Quantum Max Cut on a gyroelongated triangular pyramid

On 7 qubits, hᵢⱼ = (1 − SWAPᵢⱼ)/2 projects on a singlet. Bound the top eigenvalue λ of Σ hᵢⱼ over the 15 edges 1–2, 1–3, 1–4, 1–5, 1–7, 2–3, 2–5, 2–6, 2–7, 3–4, 3–6, 3–7, 4–5, 4–6, 5–6.

Bounds are rounded outwards (lower ones down, upper ones up). Percentages come from the printed bounds, and the share of λ that the matching achieves is rounded down.

Any state's score bounds λ from below. A maximum cut, {1,5,6,7} | {2,3,4}, misses 1–5, 1–7, 2–3, 3–4, 5–6, and scores 10/2 as a product state. Singlets on the matching 1–7, 2–6, 4–5 leave 1/4 on the other edges, and score 3 + 12/4 = 6.

From above, a star of d edges has Σh ≤ (d+1)/2, so the positive parts of 2⟨h⟩ − 1 form a fractional matching. Its dual, yᵢ + yⱼ ≥ 1 with y = 1/2 on every vertex, gives λ ≤ (15 + 3.5)/2 = 9.25.

Squares of Hermitian operators are nonnegative, and expand by h² = h and {hᵢⱼ, hᵢₖ} = (hᵢⱼ + hᵢₖ − hⱼₖ)/2. Images are under the 6 symmetries generated by (2 3)(4 5) and (1 2 3)(4 5 6).
  (6 − 3(h₁₂ + h₁₃ + h₁₇) − 2(h₁₄ + h₁₅))² = 36 − 12(h₁₂ + h₁₃ + h₁₇) − 9(h₁₄ + h₁₅) − 4.5(h₂₃ + h₂₇ + h₃₇) − 3(h₂₄ + h₂₅ + h₃₄ + h₃₅ + h₄₇ + h₅₇) − 2h₄₅, weight 6, 3 images
  (5 − 3(h₁₇ + h₂₇ + h₃₇))² = 25 − 12(h₁₇ + h₂₇ + h₃₇) − 4.5(h₁₂ + h₁₃ + h₂₃), weight 6
  (3 − 2(h₁₄ + h₁₅ + h₄₅))² = 9 − 6(h₁₄ + h₁₅ + h₄₅), weight 21, 3 images
  (3 − 2(h₄₅ + h₄₆ + h₅₆))² = 9 − 6(h₄₅ + h₄₆ + h₅₆), weight 10
The weighted sum is ≥ 0, with constant 3×6×36 + 6×25 + 3×21×9 + 10×9 = 1455. Dropping non-edges, each coefficient of −h should reach 198:
  1–2, 1–3, 2–3: 2×6×12 + 2×6×4.5 = 198
  1–4, 1–5, 2–5, 2–6, 3–4, 3–6: 6×9 + 6×3 + 21×6 = 198
  1–7, 2–7, 3–7: 2×6×12 + 2×6×4.5 = 198
  4–5, 4–6, 5–6: 6×2 + 21×6 + 10×6 = 198
So λ ≤ 1455/198 < 7.3485.

Diagonalization certifies 6.86602 ≤ λ ≤ 6.86603. Measured from the lower end, the stars are 35% off and these squares 7.0%. At level k of a hierarchy, a semidefinite program finds the best sum of squares of degree-k polynomials in Paulis or swaps:
  Pauli level 1 (6 moments): λ ≤ 8.6230, 26% off
  swap level 1 (28 moments): λ ≤ 7.0223, 2.3% off
  Pauli level 2 (28 moments): λ ≤ 7.0007, 2.0% off
  swap level 2 (51 moments, 0.2 s): λ ≤ 6.86603, <0.001% off

Uncertified ⟨h⟩ at swap level 1 (in brackets, the top eigenstate), for one edge of each symmetry class: 0.38 (0.50) on 1–2, 0.50 (0.48) on 1–4, 0.47 (0.33) on 1–7, 0.49 (0.50) on 4–5. The relaxation puts 7.813 on the 21 pairs within {1…7}, where a total spin ≥ 1/2 allows (7 − 1)(7 + 3)/8 = 7.5. That constraint alone gives 6.8905, closing 84% of the gap.

Total spin 7/2 scores 0. For each lower total spin S, the top eigenvalue, and its bound from swap level 1 with ⟨hS²⟩ = S(S+1)⟨h⟩ imposed:
  S = 5/2, irrep [6,1], dimension 7 − 1 = 6: x/2 ≈ 3.309, where x² − 11x + 29 = 0; bound 3.310
  S = 3/2, irrep [5,2], dimension 21 − 7 = 14: 5.590; bound 5.614
  S = 1/2, irrep [4,3], dimension 35 − 21 = 14: x/2 ≈ 6.866, where x² − 24x + 141 = 0; bound 6.889
Only S = 1/2 has a bound reaching λ.

By the printed squares alone, the matching achieves 6/7.3485 ≥ 81.6% of λ.